Two-electron density-matrix bounds for the H₈²⁺ antiprism at 2 Å, (6e, 8o)

The 8 protons form a square antiprism, whose edges all have the length 2 Å. H is the Coulomb Hamiltonian of 6 electrons in the 8 natural orbitals of a ¹A₁ CASSCF/6-31G solution. This finite model is defined by its integrals in double precision, and its lower bounds say nothing about the continuum.

Orbitals (C2v labels; main atomic weights):
1 (a₁): σ
2 (b₁): σ; H1/H2/H3/H4 1s 49%, H6/H8 1s 50%
3 (b₂): σ; H1/H2/H3/H4 1s 49%, H5/H7 1s 50%
4 (a₁): mixed; H 1s 100%
5 (b₁): σ*; H1/H2/H3/H4 1s 50%, H6/H8 1s 50%
6 (b₂): σ*; H1/H2/H3/H4 1s 50%, H5/H7 1s 50%
7 (a₁), 8 (a₂): σ*

The determinant Φ with occupations |22200000⟩ lies at −2.8643 hartree. E is H's lowest singlet eigenvalue, in millihartree (mEh) from there, and −E will be called the correlation energy. How closely does each positivity condition bound E, and what does it forbid?

Energy bounds are rounded outwards (lower ones down, upper ones up). The gaps and percentages that follow come from the printed numbers, and are rounded down where marked ≥.

⟨H⟩ is linear in the one- and two-electron density matrices (the moments), so its minimum under conditions that every state obeys is a lower bound, here certified in interval arithmetic. The minimizing moments are called the optimum. With annihilators a, occupations n = a†a and their total N, ⟨B†B⟩ ≥ 0 for any linear combination B of monomials aa (D), a†a† (Q) or a†a (G). For aaa (T1) or a†aa (T2), the three-electron terms cancel in ⟨B†B + BB†⟩ ≥ 0. The moments are spin-invariant, and obey the sum rules ⟨X(N − 6)⟩ = ⟨XS_z⟩ = 0 for X = 1 or a†a. So the 6 electrons form 6 singlet and 9 triplet pairs, and the 10 holes 15 and 30. The 319 distinct moments fill blocks of these sizes.
operators | A₁ | A₂ | B₁ | B₂
D, Q, spin 0 | 13 | 7 | 8 | 8
D, Q, spin 1 | 5 | 7 | 8 | 8
G, spin 0 | 18 | 14 | 16 | 16
G, spin 1 | 18 | 14 | 16 | 16
T1, spin 1/2 | 43 | 41 | 42 | 42
T1, spin 3/2 | 11 | 17 | 14 | 14
T2, spin 1/2 | 132 | 124 | 128 | 128
T2, spin 3/2 | 54 | 58 | 56 | 56

H couples Φ by V = 59 mEh to a function with occupations |21110001⟩ that lies Δ = 305 above it, so those two alone reach about Δ/2 − √(V² + Δ²/4) = −11. Full CI (318 ¹A₁ functions) gives a state Ψ with the leading weights |22200000⟩ 0.614, |21110001⟩ 0.043, |11211000⟩ 0.040, |12110100⟩ 0.040, |20220000⟩ 0.032, |22020000⟩ 0.032 and occupations 1.812, 1.663, 1.663, 0.368, 0.126, 0.126, 0.121, 0.121. Ψ proves E ≤ −210.46 and is numerically exact, so a lower bound's gap to that is its own slack. Among cheaper upper bounds, CISD (41 functions) gives −173, CISDT (124 functions) gives −178 and CISDTQ (244 functions) gives −208.52.

In the ladder, Pauli caps each spin orbital at one electron. An eigenvalue is the least value of a condition's mean square over B with coefficients of norm 1, and the last column has those below −10⁻⁵ of the next two conditions, at each optimum.
conditions | E ≥ | gap | gap over −E | seconds | eigenvalues
D | −1132 | 921.54 | 438% | 0.08 | Q −1.2, G −3.0
D+Pauli | −1009 | 798.54 | 379% | 0.1 | Q −0.73, G −2.3
DQ | −724 | 513.54 | 244% | 0.1 | G −1.4, T1 −0.36
DG | −246.2 | 35.74 | 17% | 0.2 | Q −0.11, T1 −0.13
DQG | −244.4 | 33.94 | 16% | 0.2 | T1 −0.026, T2 −0.046
DQG+T1 | −235.2 | 24.74 | 12% | 0.4 | T2 −0.032
DQG+T2 | −214.48 | 4.02 | 1.9% | 2.6 | –
DQG+T1+T2 | −214.48 | 4.02 | 1.9% | 3.1 | –

D alone lets orbital 1 [σ] hold 2.71 electrons, and Pauli closes 13% of the D gap.

The D+Pauli optimum violates Q, for example on orbitals 1, 3 [σ]. Take B₁ = a†₁↑a†₃↓ and B₂ = a†₁↓a†₃↑.
rounded mean of | Ψ | D+Pauli
B₁†B₁ = (1−n₁↑)(1−n₃↓) = 1 − n₁↑ − n₃↓ + n₁↑n₃↓ | 0.044 | −0.159
B₂†B₂ = (1−n₁↓)(1−n₃↑) = 1 − n₁↓ − n₃↑ + n₁↓n₃↑ | 0.044 | −0.159
B₁†B₂ = a₃↓a₁↑a†₁↓a†₃↑ = a†₁↓a†₃↑a₃↓a₁↑ | −0.030 | 0.500
The last column's −0.159 for B₁ is already impossible, and the cross term makes it worse. For B = B₁ − B₂, ⟨B†B⟩ = −0.159 − 0.159 − 2×0.500 = −1.318, against 0.148 in Ψ. In all, Q closes 36% of the D+Pauli gap. Imposing this 2×2 block alone gives E ≥ −980, or 10% of the gain from Q. All of Q on these 2 orbitals gives E ≥ −979, or 11% of that gain.

The DQ optimum violates G, for example on orbitals 1, 2 [σ], 4 [mixed] and 5 [σ*]. Take B₁ = a†₄↓a₅↓ and B₂ = a†₁↑a₂↑.
rounded mean of | Ψ | DQ
B₁†B₁ = (1−n₄↓)n₅↓ = n₅↓ − n₄↓n₅↓ | 0.053 | −0.011
B₂†B₂ = (1−n₁↑)n₂↑ = n₂↑ − n₁↑n₂↑ | 0.080 | −0.045
B₁†B₂ = a†₅↓a₄↓a†₁↑a₂↑ = a†₁↑a†₅↓a₄↓a₂↑ | 0.020 | 0.238
The last column's −0.045 for B₂ is already impossible, and the cross term makes it worse. For B = B₁ − B₂, ⟨B†B⟩ = −0.011 − 0.045 − 2×0.238 = −0.532, against 0.093 in Ψ. In all, G closes 93% of the DQ gap. Imposing this 2×2 block alone gains next to nothing. All of G on these 4 orbitals gives E ≥ −705, or 4.0% of the gain from G.

The DG optimum violates Q, for example on orbitals 2, 3 [σ] and 4 [mixed]. Take B₁ = a†₄↑a†₄↓, B₂ = a†₂↑a†₂↓ and B₃ = a†₃↑a†₃↓.
rounded mean of | Ψ | DG
B₁†B₁ = (1−n₄↑)(1−n₄↓) = 1 − n₄↑ − n₄↓ + n₄↑n₄↓ | 0.723 | 0.683
B₂†B₂ = (1−n₂↑)(1−n₂↓) = 1 − n₂↑ − n₂↓ + n₂↑n₂↓ | 0.099 | 0.091
B₃†B₃ = (1−n₃↑)(1−n₃↓) = 1 − n₃↑ − n₃↓ + n₃↑n₃↓ | 0.099 | 0.091
B₁†B₂ = a₄↓a₄↑a†₂↑a†₂↓ = a†₂↑a†₂↓a₄↓a₄↑ | −0.164 | −0.227
B₁†B₃ = a₄↓a₄↑a†₃↑a†₃↓ = a†₃↑a†₃↓a₄↓a₄↑ | −0.164 | −0.227
B₂†B₃ = a₂↓a₂↑a†₃↑a†₃↓ = a†₃↑a†₃↓a₂↓a₂↑ | 0.023 | −0.054
For B = B₁ + 2B₂ + 2B₃, the last column gives ⟨B†B⟩ = 0.683 + 4×0.091 + 4×0.091 − 4×0.227 − 4×0.227 − 8×0.054 = −0.837, against 0.387 in Ψ. In all, Q closes 5.0% of the DG gap. Imposing this 3×3 block alone gives E ≥ −245.2, or 56% of the gain from Q. All of Q on these 3 orbitals gives E ≥ −245.2, or 56% of that gain.

The DQG optimum violates T1, for example on orbitals 2, 3 [σ], 4 [mixed] and 7, 8 [σ*]. Take B₁ = a₈↑a₇↑a₄↓ and B₂ = a₄↓a₃↑a₂↑ (braces are anticommutators).
rounded mean of | Ψ | DQG
{B₁†, B₁} = n₄↓n₇↑n₈↑ + (1−n₄↓)(1−n₇↑)(1−n₈↑) = 1 − n₄↓ − n₇↑ − n₈↑ + n₄↓n₇↑ + n₄↓n₈↑ + n₇↑n₈↑ | 0.763 | 0.719
{B₂†, B₂} = n₂↑n₃↑n₄↓ + (1−n₂↑)(1−n₃↑)(1−n₄↓) | 0.032 | 0.006
{B₁†, B₂} = [n₄↓ + (1−n₄↓)]a†₇↑a†₈↑a₃↑a₂↑ = a†₇↑a†₈↑a₃↑a₂↑ | 0.062 | 0.101
In the last column the cross term's size exceeds the Cauchy–Schwarz limit √(0.719×0.006) = 0.066. For B = B₁ − 5B₂, ⟨B†B + BB†⟩ = 0.719 + 25×0.006 − 10×0.101 = −0.141, against 0.943 in Ψ. In all, T1 closes 27% of the DQG gap. Imposing this 2×2 block alone gains next to nothing. All of T1 on these 5 orbitals gives E ≥ −244.2, or 2.2% of the gain from T1.

The DQG optimum violates T2, for example on orbitals 1, 2 [σ] and 6 [σ*]. Take B₁ = a†₁↓a₆↓a₂↑ and B₂ = a†₂↓a₆↓a₁↑.
rounded mean of | Ψ | DQG
{B₁†, B₁} = (1−n₁↓)n₂↑n₆↓ + n₁↓(1−n₂↑)(1−n₆↓) = n₁↓ − n₁↓n₂↑ − n₁↓n₆↓ + n₂↑n₆↓ | 0.136 | 0.153
{B₂†, B₂} = n₁↑(1−n₂↓)n₆↓ + (1−n₁↑)n₂↓(1−n₆↓) | 0.034 | 0.002
{B₁†, B₂} = −[n₆↓ + (1−n₆↓)]a†₂↑a†₂↓a₁↓a₁↑ = −a†₂↑a†₂↓a₁↓a₁↑ | −0.027 | −0.039
In the last column the cross term's size exceeds the Cauchy–Schwarz limit √(0.153×0.002) = 0.017. For B = B₁ + 3B₂, ⟨B†B + BB†⟩ = 0.153 + 9×0.002 − 6×0.039 = −0.063, against 0.280 in Ψ. In all, T2 closes 88% of the DQG gap. Imposing this 2×2 block alone gains next to nothing. All of T2 on these 3 orbitals gains next to nothing.

The DQG+T1 optimum violates T2, for example on orbitals 2, 3 [σ] and 7, 8 [σ*]. Take B₁ = a†₈↓a₇↑a₃↑, B₂ = a†₇↓a₈↑a₃↑, B₃ = a†₈↓a₈↑a₂↑ and B₄ = a†₇↓a₇↑a₂↑.
rounded mean of | Ψ | DQG+T1
{B₁†, B₁} = n₃↑n₇↑(1−n₈↓) + (1−n₃↑)(1−n₇↑)n₈↓ = n₈↓ + n₃↑n₇↑ − n₃↑n₈↓ − n₇↑n₈↓ | 0.0507 | 0.0382
{B₂†, B₂} = n₃↑(1−n₇↓)n₈↑ + (1−n₃↑)n₇↓(1−n₈↑) | 0.0507 | 0.0382
{B₃†, B₃} = n₂↑n₈↑(1−n₈↓) + (1−n₂↑)(1−n₈↑)n₈↓ | 0.0388 | 0.0251
{B₄†, B₄} = n₂↑n₇↑(1−n₇↓) + (1−n₂↑)(1−n₇↑)n₇↓ | 0.0388 | 0.0251
{B₁†, B₂} = −[n₃↑ + (1−n₃↑)]a†₇↑a†₇↓a₈↓a₈↑ = −a†₇↑a†₇↓a₈↓a₈↑ | −0.0143 | −0.0207
{B₁†, B₃} = [(1−n₈↓) + n₈↓]a†₃↑a†₇↑a₈↑a₂↑ = a†₃↑a†₇↑a₈↑a₂↑ | −0.0081 | −0.0045
{B₁†, B₄} = −[n₇↑ + (1−n₇↑)]a†₃↑a†₇↓a₈↓a₂↑ = −a†₃↑a†₇↓a₈↓a₂↑ | 0.0193 | 0.0180
{B₂†, B₃} = −[n₈↑ + (1−n₈↑)]a†₃↑a†₈↓a₇↓a₂↑ = −a†₃↑a†₈↓a₇↓a₂↑ | −0.0193 | −0.0180
{B₂†, B₄} = [(1−n₇↓) + n₇↓]a†₃↑a†₈↑a₇↑a₂↑ = a†₃↑a†₈↑a₇↑a₂↑ | 0.0081 | 0.0045
{B₃†, B₄} = [n₂↑ + (1−n₂↑)]a†₇↓a†₈↑a₈↓a₇↑ = a†₇↓a†₈↑a₈↓a₇↑ | 0.0021 | 0.0089
For B = B₁ + B₂ + B₃ − B₄, the last column gives ⟨B†B + BB†⟩ = 0.0382 + 0.0382 + 0.0251 + 0.0251 − 2×0.0207 − 2×0.0045 − 2×0.0180 − 2×0.0180 − 2×0.0045 − 2×0.0089 = −0.0226, against 0.0366 in Ψ. In all, T2 closes 84% of the DQG+T1 gap. Imposing this 4×4 block alone gains next to nothing. All of T2 on these 4 orbitals gains next to nothing.

The optima's moments, here and above, are uncertified. In this selection, n with no arrow counts both spins, and S is an orbital's spin.
rounded mean of | Ψ | DQG+T1+T2 | DQG+T1 | DQG | DQ
n₁ | 1.812 | 1.806 | 1.824 | 1.821 | 1.396
n₂, n₃ | 1.663 | 1.633 | 1.593 | 1.584 | 0.997
n₄ | 0.368 | 0.426 | 0.456 | 0.483 | 0.874
n₅, n₆ | 0.126 | 0.132 | 0.139 | 0.136 | 0.545
n₇, n₈ | 0.121 | 0.119 | 0.128 | 0.127 | 0.323
a†₄↑a†₄↓a₂↓a₂↑ | −0.164 | −0.173 | −0.151 | −0.201 | 0.000
a†₅↑a†₅↓a₂↓a₂↑ | −0.105 | −0.103 | −0.115 | −0.111 | −0.187
a†₅↑a†₅↓a₁↓a₁↑ | −0.077 | −0.072 | −0.080 | −0.088 | −0.034
S₁·S₂ | −0.045 | −0.046 | −0.048 | −0.044 | 0.219
S₂·S₃ | −0.038 | −0.040 | −0.034 | −0.037 | −0.236

So −214.48 ≤ E ≤ −210.46. CISD provably holds at least 173/244.4 ≥ 70.7% of the correlation energy by DQG, and 173/214.48 ≥ 80.6% by DQG+T1+T2.